Thermal magnetization of the spin-½ Heisenberg antiferromagnet in a field on the two-sided comb at T = 8

The infinite two-sided comb has sites A, B and C in each cell (x). The bonds are A–A(1), A–B, A–C and their translates, where a bare letter means cell 0. Each site has Pauli matrices σ = (X, Y, Z), and H is the sum of σᵢ·σⱼ over bonds and −Zᵢ over sites. Bound ⟨Z₁⟩, where spin 1 is on A, in any equilibrium state at temperature T = 8 that has all of H's symmetries.

Bounds are rounded outwards (lower ones down, upper ones up), unless marked "about". Gaps come from the printed numbers.

In equilibrium no local operator a can lower the free energy, which gives the energy–entropy balance ⟨a†[H,a]⟩/T ≥ ⟨a†a⟩ ln(⟨a†a⟩/⟨aa†⟩). The right side is convex, and so at least its tangent (1 + t)⟨a†a⟩ − c⟨aa†⟩ whenever c ≥ eᵗ.

Number the nearby sites 2 = A(1), 3 = A(−1), 4 = B, 5 = C, 6 = A(2), 7 = B(1), 8 = C(1). Then [H, X₁] = −2iZ₁Y₂ − 2iZ₁Y₃ + 2iY₁Z₂ + 2iY₁Z₃ − 2iZ₁Y₄ + 2iY₁Z₄ − 2iZ₁Y₅ + 2iY₁Z₅ − 2iY₁ and [H, Z₁] = −2iY₁X₂ − 2iY₁X₃ + 2iX₁Y₂ + 2iX₁Y₃ − 2iY₁X₄ + 2iX₁Y₄ − 2iY₁X₅ + 2iX₁Y₅, and so on. Symmetry, with complex conjugation, reduces the averages needed below to m₁ = ⟨Z₁⟩, m₂ = ⟨X₁X₂⟩, m₃ = ⟨Z₁Z₂⟩, m₄ = ⟨X₁X₄⟩, m₅ = ⟨Z₁Z₄⟩, m₆ = ⟨Z₄⟩ and m₇ = ⟨Z₂Z₄⟩. Each inequality is scaled to whole numbers.

For a lower bound:
a = X₂ + iY₂ has ⟨a†a⟩ = 2 − 2m₁, ⟨aa†⟩ = 2 + 2m₁ and ⟨a†[H,a]⟩ = −4 + 12m₁ − 8m₂ − 8m₃ − 8m₄ − 8m₅ + 8m₆, and with t = 1, c = 11/4 gives 1 + 11m₁ − m₂ − m₃ − m₄ − m₅ + m₆ ≥ 0.
The positive operator (1 + Z₂Z₄)(1 + Z₁Z₄) gives 1 + m₃ + m₅ + m₇ ≥ 0.
The positive operator (1 − Z₄)(1 + Z₂) gives 1 + m₁ − m₆ − m₇ ≥ 0.
Added with weights 1, 1, 1, these make 3 + 12m₁ − m₂ − m₄ ≥ 0. As no m exceeds 1 in size, m₁ ≥ −5/12, about −0.417.

For an upper bound:
a = X₂ − iY₂ has ⟨a†a⟩ = 2 + 2m₁, ⟨aa†⟩ = 2 − 2m₁ and ⟨a†[H,a]⟩ = 4 − 4m₁ − 8m₂ − 8m₃ − 8m₄ − 8m₅ − 8m₆, and with t = 1, c = 11/4 gives 2 − 10m₁ − m₂ − m₃ − m₄ − m₅ − m₆ ≥ 0.
The positive operator (1 + X₁X₃)(1 + Y₁Y₃) gives 1 + 2m₂ − m₃ ≥ 0.
The positive operator (1 − Z₃)(1 − Z₁) gives 1 − 2m₁ + m₃ ≥ 0.
Added with weights 2, 1, 3, these make 8 − 26m₁ − 2m₄ − 2m₅ − 2m₆ ≥ 0. As no m exceeds 1 in size, m₁ ≤ 7/13, about 0.538.

Imposing this for every a on k connected sites, at 12 equally spaced t up to ±1.1, with stationarity and positive density matrices on k + 1 sites, is a semidefinite program. Gaps are relative to a 14-site cluster's uncertified 0.070.
k | shapes of k sites | unknown averages | m₁ ≥ | m₁ ≤ | gap | time
1 | 2 | 6 | −0.364 | 0.424 | 1126% | 0.09 s
2 | 2 | 22 | −0.047 | 0.178 | 321% | 0.3 s
3 | 3 | 110 | 0.006 | 0.132 | 180% | 4 s

At k = 3, the range is [−1.000, 1.000] without the balance inequalities, [−0.086, 0.234] with only the negative t, [0.001, 0.137] with only the positive t, and [0.002, 0.133] with four t up to ±0.9. Leaving out stationarity gives [−0.002, 0.139]. At other temperatures, with the t spaced to suit, it is [0.022, 0.033] at T = 32, [0.029, 0.066] at T = 16, [−0.105, 0.229] at T = 4 and [−0.223, 0.234] at T = 2.